Nucleation of superconductivity in a film in a stepped magnetic field

The linearized Ginzburg–Landau operator H = −∂²/∂x² + (−i∂/∂y − A(x))² acts in the continuum strip, with ∂ψ/∂x = ½ψ at x = 0 and ψ = 0 at x = 1.5. The field B = A′ is 2 for 0 < x < 1 and 0.5 for 1 < x < 1.5, and A(0) = 0. Enclose E, the bottom of the spectrum.

Bounds are rounded outwards (lower ones down, upper ones up), and the parabolas' minima are rounded down. Gaps come from the printed numbers.

Here A = 2x and ½x + 1.5 in turn. For ψ = e^(iky)f(x), the potential for f is (A − k)², with lowest level E(k).

From above, take f = 9 − 4x² on 0 < x < 1.5.
x | ∫f² | ∫f′² | ∫Af² | ∫A²f²
0 to 1 | 301/5 | 64/3 | 151/3 | 2084/35
1 to 1.5 | 23/5 | 152/3 | 2281/240 | 11003/560
The best k is ⟨A⟩ ≈ 0.9234, with energy 1.1111 + 1.2221 − 0.8527 + 0.6250 (the last from the boundary), so E ≤ 2.106.

A ranges from 0 to 2.25, and beyond those k the potential only rises. In between, E(k) − k² is a minimum of functions linear in k, so it's concave and lies above its chords. Fine step potentials bound E(k) at each node:
k | E(k) ≥ | parabola below E back to the last node (rounded) | its minimum
0 | 2.802 | – | –
0.8 | 2.043 | k² − 1.7488k + 2.8020 | 2.043 at 0.8
1 | 2.026 | k² − 1.8850k + 2.9110 | 2.022 at 0.94
2.25 | 3.452 | k² − 2.1092k + 3.1352 | 2.023 at 1.05
The weakest stretch, 0.8 to 1, gives E ≥ 2.022.

Finite elements at k = 0.949 give E ≤ 2.02484. Adding nodes where the bound is weakest, with each E(k) bounded to five places:
nodes | weakest k | lower | gap/max abs(B) | seconds
2 | 0.98 | 1.84 | 0.092 | 0.04
4 | 0.94 | 2.0235 | 6.7e-4 | 0.07
6 | 0.95 | 2.02464 | 1.0e-4 | 0.1
With 6 nodes, the parabolas stay above the unrounded upper bound outside [0.8, 1], so any minimizing k lies there.

At k = 0.949, ⟨x⟩ ≈ 0.48, ⟨(A − k)²⟩ ≈ 0.346 and E″ ≈ 1.7, and the regions hold 0.9358 and 0.0642 of the state (uncertified).